Handy–Bessis bounds for a linear rotor in the potential −50 cos θ − cos²θ + cos³θ, with M = 0

A linear rigid rotor at an angle θ to a field has H = J² + V, with V = −50 cos θ − cos²θ + cos³θ, in units of its rotational constant. Its angular momentum about the field is M = 0, and J is not truncated. Bound the lowest level of this sector, E₀.

Bounds, including derived ones, are rounded outwards (lower ones down, upper ones up). Widths and widening factors come from the printed numbers, and keep two significant digits.

Let z = cos θ, with a prime for d/dz. The lowest state has no node, so μₜ = ∫zᵗψ dz are the moments of a positive measure. For a test function h, (H − E)h = R with
  R = (z² − 1)h″ + 2zh′ + (z³ − z² − 50z − E)h.
At E = E₀, ∫Rψ dz = 0. Taking h = zᵗ gives
  μₜ₊₃ − μₜ₊₂ − 50μₜ₊₁ + [t(t + 1) − E]μₜ − t(t − 1)μₜ₋₂ = 0
With μ₀ = 1, in terms of E, μ₁ and μ₂,
  μ₃ = E + 50μ₁ + μ₂
  μ₄ = E + 48μ₁ + Eμ₁ + 51μ₂
  μ₅ = 2 + 51E + 2548μ₁ + Eμ₁ + 95μ₂ + Eμ₂
  μ₆ = 2 + 89E + E² + 4354μ₁ + 101Eμ₁ + 2633μ₂ + 2Eμ₂

Their Hankel matrix must be positive, also when weighted by 1 − z². For instance,
  μ₂μ₄ − μ₃² = −E² − 100Eμ₁ − Eμ₂ − 2500μ₁² − 52μ₁μ₂ + Eμ₁μ₂ + 50μ₂² ≥ 0
Where that fails, some h has R > 0, which the integral above forbids at E₀. At E = −44,
  h = z³ + 5z² − 7z + 2.9
  h′ = 3z² + 10z − 7
  h″ = 6z + 10
  R = z⁶ + 4z⁵ − 62z⁴ − 184.1z³ + 597.1z² − 473z + 117.6
R is positive for −1 < z < 1. As h > 0 too, the local energy E + R/h exceeds E, and E₀ > −44 (Barta).
At E = −40.9,
  h = z⁵ − z³ + 1.2z² − 0.42z + 0.092
  h′ = 5z⁴ − 3z² + 2.4z − 0.42
  h″ = 20z³ − 6z + 2.4
  R = z⁸ − z⁷ − 51z⁶ + 73.1z⁵ + 48.38z⁴ − 132.388z³ + 77.188z² − 16.618z + 1.3628
R is positive for −1 < z < 1, with minimum 0.0090 at z ≈ 0.736. Also h > 0, so E₀ > −40.9.
At E = −38,
  h = −z³ + z² − 0.4z + 0.09
  h′ = −3z² + 2z − 0.4
  h″ = −6z + 2
  R = −z⁶ + 2z⁵ + 48.6z⁴ − 99.51z³ + 63.91z² − 14.5z + 1.42
R is positive for −1 < z < 1, with minimum 0.037 at z ≈ 0.842. Here h changes sign at z ≈ 0.577. Kept only where h < 0, so that hR < 0, the test function is a trial state of energy below E, so E₀ < −38.
At E = −40.4,
  h = −z⁵ + 1.5z⁴ − 1.3z³ + 0.5z² − 0.17z + 0.031
  h′ = −5z⁴ + 6z³ − 3.9z² + z − 0.17
  h″ = −20z³ + 18z² − 7.8z + 1
  R = −z⁸ + 2.5z⁷ + 47.2z⁶ − 143.6z⁵ + 154.93z⁴ − 72.919z³ + 13.669z² − 0.958z + 0.2524
R is positive for −1 < z < 1, with minimum 0.0073 at z ≈ 0.917. Here h changes sign at z ≈ 0.296, so E₀ < −40.4.
The table has the best bounds found as more moments are used, each with an exactly checked h. Diagonalization guides the search for E. The interval's width is relative to the first excitation energy in this sector, E₁ − E₀ ≈ 18.9.

moments up to | matrix size | E₀ | width | seconds
z⁴ | 3 | [−49.1, 0.3] | 2.6 | 0.05
z⁶ | 4 | [−42.9, −38.9] | 0.21 | 0.04
z⁸ | 5 | [−40.80, −40.45] | 0.019 | 0.05
z¹⁰ | 6 | [−40.583, −40.568] | 7.9×10⁻⁴ | 0.06
z¹² | 7 | [−40.57367, −40.57334] | 1.7×10⁻⁵ | 0.07
z¹⁴ | 8 | [−40.5734677, −40.5734640] | 2.0×10⁻⁷ | 0.08

With moments up to z⁸: leaving out the matrix weighted by 1 − z² widens the interval to [−111.6, −13.7], by a factor of 280.

Let E* be the lowest level for M = 1. With test functions (1 − z²)^(1/2) h,
  R = (z² − 1)h″ + 4zh′ + (z³ − z² − 50z + 2 − E)h
  μₜ₊₃ − μₜ₊₂ − 50μₜ₊₁ + [(t + 1)(t + 2) − E]μₜ − t(t − 1)μₜ₋₂ = 0
  μ₃ = −2 + E + 50μ₁ + μ₂
  μ₄ = −2 + E + 44μ₁ + Eμ₁ + 51μ₂
  μ₅ = −100 + 51E + 2544μ₁ + Eμ₁ + 89μ₂ + Eμ₂
At E = −31.3,
  h = z⁵ − 0.6z³ + z² − 0.33z + 0.093
  h′ = 5z⁴ − 1.8z² + 2z − 0.33
  h″ = 20z³ − 3.6z + 2
  R = z⁸ − z⁷ − 50.6z⁶ + 74.9z⁵ + 28.67z⁴ − 100.357z³ + 59.707z² − 13.359z + 1.0969
R is positive for −1 < z < 1, with minimum 0.054 at z ≈ 0.647. Also h > 0, so E* > −31.3.
At E = −30.3,
  h = −z⁵ + z⁴ − z³ + 0.3z² − 0.16z + 0.022
  h′ = −5z⁴ + 4z³ − 3z² + 0.6z − 0.16
  h″ = −20z³ + 12z² − 6z + 0.6
  R = −z⁸ + 2z⁷ + 48z⁶ − 121z⁵ + 109.84z⁴ − 45.118z³ + 8.668z² − 0.908z + 0.1106
R is positive for −1 < z < 1, with minimum 0.0057 at z ≈ 0.816. Here h changes sign at z ≈ 0.164, so E* < −30.3.
Moments up to z¹⁴ put E* in [−30.5966846, −30.5966798], and E* − E₀ in [9.9767794, 9.9767879].